Replacing the long-range repulsion in a 14-dot piece of the square lattice by a short-range lower bound

The dots, with one orbital each, lie on a square grid:

 1   2   3       4   5
     6   7   8   9  10
        11  12
        13  14

The 17 nearest-neighbour bonds are 1–2–3, 4–5, 6–7–8–9–10, 11–12, 13–14, 2–6, 3–7, 4–9, 5–10, 7–11, 8–12, 11–13 and 12–14. The Hamiltonian is H = −t Σ hᵢⱼ + U Σ nᵢ↑nᵢ↓ + Σ Vᵢⱼnᵢnⱼ, where hᵢⱼ = Σσ (c†ᵢσ cⱼσ + h.c.) hops along a bond. Here t = 1 and U = 6, so energies are in units of t. The last sum has each pair of dots once. At r spacings apart, Vᵢⱼ is 1.6/r rounded to 0.01.

E₀ is the lowest energy of this finite extended Hubbard model with three electrons. How much of the repulsion can a short-range model keep, while staying below it as an operator?

Bounds are rounded outwards (lower ones down, upper ones up), and the uniform repulsion W is rounded down. Errors come from the printed numbers.

Up to one-body terms the repulsion is ½Σᵢⱼ Vᵢⱼnᵢnⱼ, with Vᵢᵢ = U. Some of its rows are:
dot 1: 6.00, 1.60, 0.80, 0.40, 0.32, 1.13, 0.72, 0.51, 0.39, 0.31, 0.57, 0.44, 0.44, 0.38
dot 2: 1.60, 6.00, 1.60, 0.53, 0.40, 1.60, 1.13, 0.72, 0.51, 0.39, 0.72, 0.57, 0.51, 0.44
dot 3: 0.80, 1.60, 6.00, 0.80, 0.53, 1.13, 1.60, 1.13, 0.72, 0.51, 0.80, 0.72, 0.53, 0.51
dot 4: 0.40, 0.53, 0.80, 6.00, 1.60, 0.51, 0.72, 1.13, 1.60, 1.13, 0.57, 0.72, 0.44, 0.51
dot 5: 0.32, 0.40, 0.53, 1.60, 6.00, 0.39, 0.51, 0.72, 1.13, 1.60, 0.44, 0.57, 0.38, 0.44
dot 6: 1.13, 1.60, 1.13, 0.51, 0.39, 6.00, 1.60, 0.80, 0.53, 0.40, 1.13, 0.72, 0.72, 0.57

Put xᵢ = nᵢ − ρᵢ, with ρ = (0.1, 0.31, 0.18, 0.21, 0.28, 0.19, 0.26, 0.14, 0.23, 0.26, 0.25, 0.22, 0.19, 0.18) rounded from the density of H's numerical ground state, so that Σxᵢ = 0; all eigenvalues below are on such neutral vectors. If V − W is positive semidefinite on them, dropping ½x·(V − W)x can only lower the energy. This is Onsager's argument, and it leaves the repulsion W and a one-body potential. The simpler model's ground state, tried in the full H, also gives an upper bound. A uniform on-site W can be as large as V's least eigenvalue, 3.716, whose charge pattern is (−0.005, 0.13, −0.18, 0.01, 0.02, −0.18, 0.53, −0.41, 0.17, −0.08, −0.42, 0.37, 0.26, −0.23). With W = 3.71, the dropped term's mean in H's numerical ground state is spread over V's eigenvectors as follows.

eigenvalue v | ⟨x²⟩ along it | ½(v − 3.71)⟨x²⟩
3.716 | 0.2142 | 0.001
3.870 | 0.2337 | 0.019
3.910 | 0.2257 | 0.023
4.172 | 0.2053 | 0.047
4.301 | 0.2178 | 0.064
4.584 | 0.1853 | 0.081
4.639 | 0.2281 | 0.106
4.852 | 0.2206 | 0.126
5.014 | 0.1837 | 0.120
5.300 | 0.1816 | 0.144
6.200 | 0.1539 | 0.192
7.792 | 0.0692 | 0.141
8.626 | 0.0266 | 0.065

A small semidefinite program then chooses, for each of three ranges, a W that is positive semidefinite on neutral vectors and makes that mean nearly least, and V − W ⪰ 0 is checked exactly after rounding. The longest-ranged W is not shown. The table has each entry where some W isn't 0.

dot or pair | V | W on-site | W up to one bond
1 | 6.00 | 4.79 | 5.05
2 | 6.00 | 3.55 | 4.81
3 | 6.00 | 4.16 | 4.78
4 | 6.00 | 3.75 | 4.63
5 | 6.00 | 4.14 | 5.10
6 | 6.00 | 4.44 | 4.16
7 | 6.00 | 3.23 | 4.57
8 | 6.00 | 3.70 | 4.36
9 | 6.00 | 3.73 | 4.26
10 | 6.00 | 3.83 | 4.90
11 | 6.00 | 3.92 | 4.28
12 | 6.00 | 3.57 | 4.11
13 | 6.00 | 3.70 | 5.13
14 | 6.00 | 4.07 | 4.99
1–2 | 1.60 | 0 | 0.72
2–3 | 1.60 | 0 | 0.54
2–6 | 1.60 | 0 | 0.29
3–7 | 1.60 | 0 | 0.46
4–5 | 1.60 | 0 | 0.54
4–9 | 1.60 | 0 | 0.20
5–10 | 1.60 | 0 | 0.65
6–7 | 1.60 | 0 | 0.30
7–8 | 1.60 | 0 | 0.46
7–11 | 1.60 | 0 | 0.40
8–9 | 1.60 | 0 | 0.39
8–12 | 1.60 | 0 | 0.32
9–10 | 1.60 | 0 | 0.29
11–12 | 1.60 | 0 | 0.07
11–13 | 1.60 | 0 | 0.44
12–14 | 1.60 | 0 | 0.37
13–14 | 1.60 | 0 | 0.74

Each interacting model's energy is certified by Cholesky factorization in every spin sector, in about 0.2 s. The best determinant found gives −4.809, which is 0.116 above the last row's upper bound. Errors are measured from that bound, as shares of this correlation energy.

W | largest eigenvalue of V − W | dropped term's mean in H's state | Σ⟨nᵢ↑nᵢ↓⟩ in the simpler model | E₀ ≥ | E₀ ≤ | lower bound's error
none (Hartree) | 8.63 | 5.480 | 0.16 | −10.781 | −3.799 | 5048%
uniform on-site | 4.92 | 1.129 | 0.03 | −6.116 | −4.837 | 1027%
on-site | 4.72 | 0.965 | 0.04 | −5.967 | −4.819 | 898%
up to one bond | 3.12 | 0.314 | 0.02 | −5.268 | −4.891 | 296%
up to two bonds | 1.92 | 0.127 | 0.02 | −5.056 | −4.922 | 113%
all of V | 0.00 | 0.000 | 0.02 | −4.926 | −4.925 | –

Cutting V off in the fluctuations x, while keeping the one-body potential, isn't safe. Taking U alone or U and the bonds' Vᵢⱼ as W leaves least eigenvalues of −2.28 and −2.04 in V − W, and gives energies of about −3.401 and −4.451, both above E₀.